Contact forces on a line: energy bounds for AAABBB with masses 1 : 6

Particles on a continuous line, at zero total momentum, have H = Σpᵢ²/2mᵢ − Σgᵢⱼ δ(xᵢ − xⱼ), with ħ = 1, masses m_A = 1 and m_B = 6, and couplings g_AA = 1, g_AB = 3 and g_BB = 0. Like particles are bosons. Bound the bottom E of the spectrum of AAABBB, and test its stability.

Bounds given as decimals are rounded outwards (lower ones down, upper ones up), and decimal values of ε down. Percentages come from the printed numbers.

Pairs. If the kinetic energy is shared out as Σaᵢⱼpᵢⱼ², with pᵢⱼ conjugate to xᵢ − xⱼ, each attractive pair contributes at least −g²/4a. With μ the reduced mass, the naive a = 1/(10μ) drops the pairs' overall motion, and Hall and Post's a = (mᵢ + mⱼ)/(2μΣm) does not. Their optimized version also mixes spectators' momenta into each pᵢⱼ (particles are numbered alphabetically). Percentages are gaps to the best upper bound, relative to its size.
The attractive pairs AA and AB get a = (1/5, 7/60) and E ≥ 3 × (−5/4) + 9 × (−135/7) = −4965/28 (159%), or a = (2/21, 7/36) and E ≥ 3 × (−21/8) + 9 × (−81/7) = −6273/56 (63%). With p₁₂ = (p₁ − p₂)/2 and p₁₄ = (p₁ − p₄)/2 − (47/198)(p₂ + p₃) − (17/99)(p₅ + p₆), the shares can be a = (0.10625, 0.25767), rounded down, and E ≥ −85.65 (25%).

Orderings. Cut space into the orderings of the particles, and split each contact's g into shares y and y′ for the two orderings that meet there. In one ordering, give the particles numbers u that step up by y from left to right. Completing the squares |∂ᵢΨ + 2mᵢuᵢΨ|², with Σmu shifted to 0, absorbs those shares and leaves the energy ε = −2[Σmu² − (Σmu)²/Σm], so E ≥ min ε. One choice is y = g/2. Another is Barta's, 2mᵢuᵢ = −∂ᵢ ln ψ for ψ = exp(−Σκᵢⱼ|xᵢ − xⱼ|) with κ = μg, and then ε is ψ's local energy. Mirror images are counted together.
Here κ = 1/2 (AA), 18/7 (AB) and 0 (BB).
ordering | ε for y = g/2 | 2mu from ψ | its ε
AAABBB | −151/7 | −61/7, −54/7, −47/7, 54/7, 54/7, 54/7 | −736/7
AABABB | −2581/21 | −61/7, −54/7, 18/7, −11/7, 54/7, 54/7 | −556/7
AABBAB | −2113/21 | −61/7, −54/7, 18/7, 18/7, 25/7, 54/7 | −3928/49
AABBBA | −349/21 | −61/7, −54/7, 18/7, 18/7, 18/7, 61/7 | −5260/49
ABAABB | −2659/21 | −61/7, −18/7, −18/7, −11/7, 54/7, 54/7 | −2596/49
ABABAB | −1845/7 | −61/7, −18/7, −18/7, 18/7, 25/7, 54/7 | −376/7
ABABBA | −765/7 | −61/7, −18/7, −18/7, 18/7, 18/7, 61/7 | −3964/49
ABBAAB | −2386/21 | −61/7, −18/7, −18/7, 18/7, 25/7, 54/7 | −376/7
BAAABB | −919/7 | −54/7, −25/7, −18/7, −11/7, 54/7, 54/7 | −1264/49
BAABAB | −5662/21 | −54/7, −25/7, −18/7, 18/7, 25/7, 54/7 | −1300/49
Halving is limited by BAABAB, where u = (0, 3/2, 2, 7/2, 5, 13/2) and E ≥ −2[1433/4 − (137/2)²/21] = −5662/21 (293%). Barta's choice is limited by AABBBA, and gives E ≥ −5260/49 (57%).

Best shares. Maximizing min ε, with y + y′ ≥ g at each contact, is a convex problem, whose solution is rounded here. The last column compares its multipliers with the orderings' probabilities in the best one-term trial state, each rounded so that they add up to 1.
ordering | y | ε | probability
AAABBB | 0.5, 0.5, 3.2, 0, 0 | −71.41 | 0.095 / 0.071
AABABB | 0.5, 3.02, −0.2, 1.39, 0 | −71.68 | 0.096 / 0.083
AABBAB | 0.5, 3.19, 0, 1.61, −0.35 | −71.33 | 0.113 / 0.105
AABBBA | 0.5, 3.29, 0, 0, 3.35 | −71.50 | 0.223 / 0.164
ABAABB | 2.92, −0.02, 0.5, 1.57, 0 | −71.70 | 0.068 / 0.083
ABABAB | 3.04, −0.19, 1.31, 1.43, −0.27 | −71.96 | 0.084 / 0.105
ABABBA | 3.1, −0.29, 1.5, 0, 3.27 | −71.47 | 0.180 / 0.164
ABBAAB | 3.19, 0, 1.69, 0.5, −0.1 | −71.41 | 0.079 / 0.105
BAAABB | 0.08, 0.5, 0.5, 1.71, 0 | −71.70 | 0.027 / 0.053
BAABAB | −0.04, 0.5, 1.5, 1.29, −0.19 | −71.28 | 0.035 / 0.067
So E ≥ −71.96, and with six decimals in y, E ≥ −71.53 (4.4%, 0.1 s).

Upper bounds. The state exp(−Σ c × gap between neighbours) is continuous if each rate c depends only on the two groups that the gap separates, and an ordering then has weight Π1/c, as does its mirror image.
Barta's ψ has c = 61/7 (A|AABBB), 54/7 (B|AAABB), 115/7 (AA|ABBB), 79/7 (AB|AABB), 108/7 (BB|AAAB), 162/7 (AAA|BBB) and 97/7 (AAB|ABB), and the weighted mean of its ε gives E ≤ −60.09. Rates (7.7, 12, 15, 15, 19, 21, 18) give −67.48, and a sum of six such terms gives −68.54 (5.3 s).

Result. The same method bounds the fragments, whose energies are the break-up thresholds. For the whole cluster, −71.53 ≤ E ≤ −68.54. The thresholds obey E(AABBB) ≥ −42.06, E(AAABB) ≥ −40.72, E(AABB) + E(AB) ≥ −27.62 and E(ABB) + E(AAB) ≥ −19.42, and the rest are no lower than the last, so AAABBB is stable by at least 26.